An exciton moving across a magnetic field

An electron and a hole with mass ratio m_h/m_e = 1 have pseudomomentum K = 2 across a field B = 0.5, which puts their guiding centres K/B = 4 apart. In units with reduced mass and Coulomb coupling 1, their relative motion has H = ½p² + 0.03125(x − 4)² + 0.03125y² − 1/r. Enclose E, the lowest level with even parity under y → −y and even parity under z → −z, in the 3D continuum.

Bounds, including intermediate ones, are rounded outwards (lower ones down, upper ones up). Gaps and percentages come from the printed numbers.

Expanded, H = H₀ − 1/r with H₀ = ½p² + 0.03125ρ² − 0.25x + 0.5, where ρ² = x² + y². Its normal modes have Ω = 0.25 along x; Ω = 0.25 along y, and motion along z is free. So its spectrum in the sector starts at E₀ = 0.25.

Dropping the harmonic terms leaves the Coulomb level n = 1, so E ≥ −1/2. Giving 0.47p² to the attraction puts its level n = 1 at −0.5/0.94. Then H₀ − 0.47p² starts at 0.25·√0.06 ≥ 0.0612. Together, E ≥ −0.4708. From above, the trial function e^(−λr) with nℓ, abs(m) = 1s, 0 has ⟨H⟩ = 0.5λ² − λ + 0.5 + 0.0625/λ², and λ = 1.1 gives E ≤ 0.0567.

To prove E ≥ ε, show that H − ε has no negative eigenvalue. For a share t of the kinetic energy, write H − ε = [t(p² + λ²)/2 − 1/r] + W. The bracket is diagonal in the Sturmians, which are Coulomb functions with the common exponent λ and ⟨1/r⟩ = 1. Its entries are tλn − 1, with n = radial nodes + ℓ + 1, so only the first few are negative. If W ≥ 0, then W ≥ WP(PWP)⁻¹PW for any projector P (Aronszajn), and with P on a few Sturmians that leaves a finite matrix. For one function φ, with w = ⟨s, Wφ⟩ on each Sturmian s, the determinant changes sign, so that one negative eigenvalue is lifted, if ⟨φ, Wφ⟩ + Σw²/(tλn − 1) < 0. Sturmians left out of a table have w = 0.

Take t = 0.44, λ = 1.3 and ε = −0.21. Then H₀ − 0.22p² starts at 0.25·√0.56 ≥ 0.18708. That is at least ε + tλ²/2 = 0.1618, so W ≥ 0. For the single Sturmian φ with nℓ, abs(m) = 1s, 0,
  Wφ = [0.728/r − 0.135 + 0.03125ρ² − 0.25x]φ.
The table has each operator's element between s and φ at λ = 1. By scaling, w is their sum with the weights −0.135/1.3 ≈ −0.10385, 0.03125/1.3³ ≈ 0.014224 and −0.25/1.3² ≈ −0.14793, plus 0.728 for s = φ.
s (nℓ, abs(m)) | overlap | ρ² | x | w | tλn − 1 | w²/(tλn − 1)
1s, 0 | 1 | 2 | 0 | 0.6526 | −0.428 | −0.9951
2s, 0 | −√2/2 | −3√2 | 0 | 0.01309 | 0.144 | 0.0012
2p, 1 | 0 | 0 | −√2 | 0.2092 | 0.144 | 0.3039
3s, 0 | 0 | 2√3 | 0 | 0.04927 | 0.716 | 0.0034
3p, 1 | 0 | 0 | √2/2 | −0.1046 | 0.716 | 0.01528
3d, 0 | 0 | −√6 | 0 | −0.03484 | 0.716 | 0.0017
4s, 0 | 0 | −1 | 0 | −0.01422 | 1.288 | 1.6e-4
4d, 0 | 0 | 1 | 0 | 0.01422 | 1.288 | 1.6e-4
The last column and ⟨φ, Wφ⟩ = 0.6526 add up to −0.017 < 0. That lifts the bracket's only negative entry, so E ≥ −0.21.

A mixture φ = Σ c·s does better, at t = 0.61, λ = 0.9 and ε = −0.103. Then H₀ − 0.305p² starts at 0.25·√0.39 ≥ 0.15612. That covers ε + tλ²/2 = 0.14405. With ⟨X⟩ for ⟨s, Xφ⟩ at λ = 0.9,
  w = ⟨s, Wφ⟩ = 0.351·n·c + 0.198⟨1⟩ + 0.03125⟨ρ²⟩ − 0.25⟨x⟩.
s (nℓ, abs(m)) | c | ⟨1⟩ | ⟨ρ²⟩ | ⟨x⟩ | w | tλn − 1 | w²/(tλn − 1)
1s, 0 | 15 | 15.881 | 35.332 | 5.2378 | 8.2041 | −0.451 | −149.24
2s, 0 | 1 | −9.56289 | −68.0927 | −11.1111 | −0.54157 | 0.098 | 2.9928
2p, 1 | −3 | −6.66667 | −49.3827 | −22.4854 | 0.65214 | 0.098 | 4.3397
3s, 0 | 0 | −1.3608 | 44.397 | 9.0722 | −1.1501 | 0.647 | 2.0444
3p, 1 | 0 | 3.33333 | 74.0741 | 8.15630 | 0.93574 | 0.647 | 1.3533
3d, 2 | 0 | 0 | 0 | 11.111 | −2.7778 | 0.647 | 11.926
3d, 0 | 0 | 0 | −38.5214 | −6.41500 | 0.39996 | 0.647 | 0.247
4s, 0 | 0 | 0 | −3.1167 | −2.6189 | 0.55733 | 1.196 | 0.260
4p, 1 | 0 | 0 | −46.849 | 1.9520 | −1.9520 | 1.196 | 3.1859
4d, 2 | 0 | 0 | 0 | −4.5361 | 1.1340 | 1.196 | 1.08
4d, 0 | 0 | 0 | 8.9365 | 2.6189 | −0.37546 | 1.196 | 0.118
4f, 1 | 0 | 0 | 25.501 | 0 | 0.79691 | 1.196 | 0.531
5s, 0 | 0 | 0 | −4.3378 | 0 | −0.13556 | 1.745 | 0.0105
5p, 1 | 0 | 0 | 11.0423 | 0 | 0.34507 | 1.745 | 0.0682
5d, 0 | 0 | 0 | 3.6293 | 0 | 0.11342 | 1.745 | 0.00737
5f, 1 | 0 | 0 | −9.0160 | 0 | −0.28175 | 1.745 | 0.0455
Here Σ cw = 120.6 and the last column sums to −121.0. Their total is negative, so E ≥ −0.103.

Now P takes all Sturmians with n ≤ N. The upper bound is Rayleigh–Ritz's in the same shells, with its own λ, and both are checked in interval arithmetic.
N | functions | λ | t | lower | upper | gap/binding | seconds, given λ
1 | 1 | 1.3 | 0.44 | −0.21 | 0.06 | 0.89 | 0.03
2 | 3 | 1.1 | 0.44 | −0.080 | −0.026 | 0.18 | 0.03
3 | 7 | 1.1 | 0.418 | −0.0622 | −0.0454 | 0.055 | 0.04
5 | 22 | 1.1 | 0.409 | −0.05551 | −0.0537 | 0.0059 | 0.05
7 | 50 | 1.1 | 0.408 | −0.05494 | −0.05468 | 8.5e-4 | 0.08
10 | 125 | 1.5 | 0.24 | −0.0548208 | −0.0548081 | 4.2e-5 | 0.1
14 | 308 | 1.5 | 0.24 | −0.05481195 | −0.05481171 | 7.9e-7 | 0.3
The binding energy obeys 0.30481171 ≤ E₀ − E ≤ 0.30481195, and relative gaps use its lower end. The earlier lower bounds fall short of the best upper one by 146% (free atom), 136% (shared kinetic energy), 51% (one-function projection) and 16% (mixture).

Perturbation theory from −1/2 adds 0.5625 at first order, and −0.01400 (ℓ = 0), −9/64 (ℓ = 1) and −5/1536 (ℓ = 2) at second order. Its total, −0.0954, is below the best lower bound by 13% of the binding energy.

Keeping only the lowest angular momenta, at N = 10 and the same λ, with t searched afresh:
max ℓ | its weight in ψ at N = 14 (uncertified) | lower | upper
0 | 0.7257 | −0.22 | 0.06
1 | 0.2222 | −0.091 | −0.029
2 | 0.0425 | −0.0603 | −0.0484
3 | 0.0074 | −0.0562 | −0.0531
4 | 0.0017 | −0.05522 | −0.05437

The best Ritz function's moments (uncertified), with the first trial's in brackets, are ⟨1/r⟩ ≈ 0.717 (1.10), ⟨x²⟩ ≈ 4.32 (0.826), ⟨y²⟩ ≈ 1.14 (0.826), ⟨z²⟩ ≈ 1.87 (0.826) and ⟨x⟩ ≈ 1.43 (0).

Other levels, bounded the same way:
sector | level | lower | upper | level − E ≥ | ≤
even in y, odd in z | 1 | 0.12120 | 0.12164 | 0.17601 | 0.17646
odd in y, even in z | 1 | 0.30198 | 0.30202 | 0.35679 | 0.35684
odd in y, odd in z | 1 | 0.3820 | 0.3837 | 0.4368 | 0.4386

Varying K/B, which leaves E₀ the same:
K/B | binding at least | at most
0.4 | 0.69295 | 0.69296
2.4 | 0.54640 | 0.54642
4 | 0.30481 | 0.30482
5.2 | 0.17621 | 0.17628